An electron around a charged core in a spherical shell with a Robin wall: local-energy bounds

In effective atomic units, H = −½∇² − 1/r acts in the 3D continuum region 0.5 < r < 1.5, with ψ = 0 at r = 0.5 and ∂ψ/∂r = −ψ at r = 1.5. Bound E, the lowest level with ℓ = 2, from both sides. Levels are counted within that sector.

Bounds, including intermediate ones, are rounded outwards (lower ones down, upper ones up). Gaps and shortfalls come from the printed numbers.

Since −1/r ≥ −2, and the lowest level without it is at least 3.827, E ≥ 1.827.

Put r = 0.5 + x and write the radial function as f(x)/r. On 0 < x < 1,
  Hf = [−(1 + 4x + 4x²)f″ + (20 − 8x)f]/(2 + 8x + 8x²).
The boundary conditions are f(0) = 0 and f′(1) = −(1/3)f(1). If f > 0 inside, E lies between the extremes of the local energy e = Hf/f (Barta). For e to stay finite, f needs f″(0) = 0.

For f = a₀ + a₁x + a₂x² + a₃x³ that means a₀ = 0, a₂ = 0 and a₀ + 4a₁ + 7a₂ + 10a₃ = 0, so f = 5x − 2x³ = x(5 − 2x²). Then e = (56 + 4x + 4x² + 8x³)/(5 + 20x + 18x² − 8x³ − 8x⁴), which is least near x = 0.88 and greatest at x = 0, so 2.58 ≤ E ≤ 11.2.

Degree 5 allows:
  f = x(3 + 7x² − 10x³ + 3x⁴) = 3x + 7x³ − 10x⁴ + 3x⁵,
  f′ = 3 + 21x² − 40x³ + 15x⁴,
  f″ = 42x − 120x² + 60x³,
  (2 + 8x + 8x²)·Hf = 18x − 72x² + 392x³ − 16x⁴ − 100x⁵ − 24x⁶,
  e = (9 − 36x + 196x² − 8x³ − 50x⁴ − 12x⁵)/(3 + 12x + 19x² + 18x³ − 9x⁴ − 28x⁵ + 12x⁶).
Expand both polynomials in x^j(1 − x)^(6 − j):
j | numerator | denominator | ratio
0 | 9 | 3 | 3.00
1 | 18 | 30 | 0.60
2 | 151 | 124 | 1.22
3 | 596 | 274 | 2.18
4 | 877 | 324 | 2.71
5 | 522 | 162 | 3.22
6 | 99 | 27 | 3.67
The denominators are positive, so f has no other zero and e is a weighted mean of the ratios. Rows 1 and 6 prove 0.60 ≤ E ≤ 3.67. Subdivision sharpens that to 1.49 ≤ E ≤ 3.67, with e least near x = 0.17.

Degree 8 does better:
  f = x(11 + 25x² − 70x³ + 91x⁴ − 82x⁵ + 44x⁶ − 10x⁷) = 11x + 25x³ − 70x⁴ + 91x⁵ − 82x⁶ + 44x⁷ − 10x⁸,
  f′ = 11 + 75x² − 280x³ + 455x⁴ − 492x⁵ + 308x⁶ − 80x⁷,
  f″ = 150x − 840x² + 1820x³ − 2460x⁴ + 1848x⁵ − 560x⁶,
  (2 + 8x + 8x²)·Hf = 70x + 152x² + 1440x³ − 3060x⁴ + 3092x⁵ + 640x⁶ − 3616x⁷ + 1688x⁸ + 80x⁹,
  e = (35 + 76x + 720x² − 1530x³ + 1546x⁴ + 320x⁵ − 1808x⁶ + 844x⁷ + 40x⁸)/(11 + 44x + 69x² + 30x³ − 89x⁴ + 2x⁵ + 80x⁶ − 162x⁷ + 136x⁸ − 40x⁹).
Expand both polynomials in x^j(1 − x)^(9 − j):
j | numerator | denominator | ratio
0 | 35 | 11 | 3.182
1 | 391 | 143 | 2.734
2 | 2588 | 817 | 3.168
3 | 8578 | 2669 | 3.214
4 | 16152 | 5390 | 2.997
5 | 20030 | 6888 | 2.908
6 | 16728 | 5601 | 2.987
7 | 8358 | 2727 | 3.065
8 | 2097 | 729 | 2.877
9 | 243 | 81 | 3.000
Rows 1 and 3 prove 2.734 ≤ E ≤ 3.214. Subdivision sharpens that to 2.960 ≤ E ≤ 3.182, with e least near x = 0.91.

The next level in the sector is Δ ≈ 11.0 higher. Polynomials fitted to flatten e about a numerical solution's energy, checked exactly, give:
degree | lower | upper | gap/Δ | seconds
5 | 2.3 | 3.8 | 0.14 | 0.007
7 | 2.88 | 3.10 | 0.020 | 0.01
9 | 2.971 | 3.000 | 0.0026 | 0.01
11 | 2.9832 | 2.9865 | 3.0e-4 | 0.02
14 | 2.98476 | 2.98489 | 1.2e-5 | 0.02
17 | 2.9848228 | 2.9848265 | 3.4e-7 | 0.04

At E ≈ 2.985 the eigenfunction's series begins x + 2.34x³ − 7.33x⁴ + 15.2x⁵, and f/11 begins x + 2.27x³ − 6.36x⁴ + 8.27x⁵. The printed f of degree 8 has ⟨r⟩ ≈ 1.219, against 1.220 for the eigenfunction (both uncertified). Its bounds are 0.020 Δ apart, while its mean energy is only 4.0e-6 Δ above E (from unrounded values). The comparison bound falls short of the best upper bound by 0.11 Δ (potential's minimum).

The sector's lowest level of H + gr² is concave in g, with slope ⟨r²⟩. Local-energy bounds put it above 3.13714 at g = 0.1, above 2.83215 at g = −0.1 and below 2.98483 at g = 0. The two chords give 1.5231 ≤ ⟨r²⟩ ≤ 1.5268.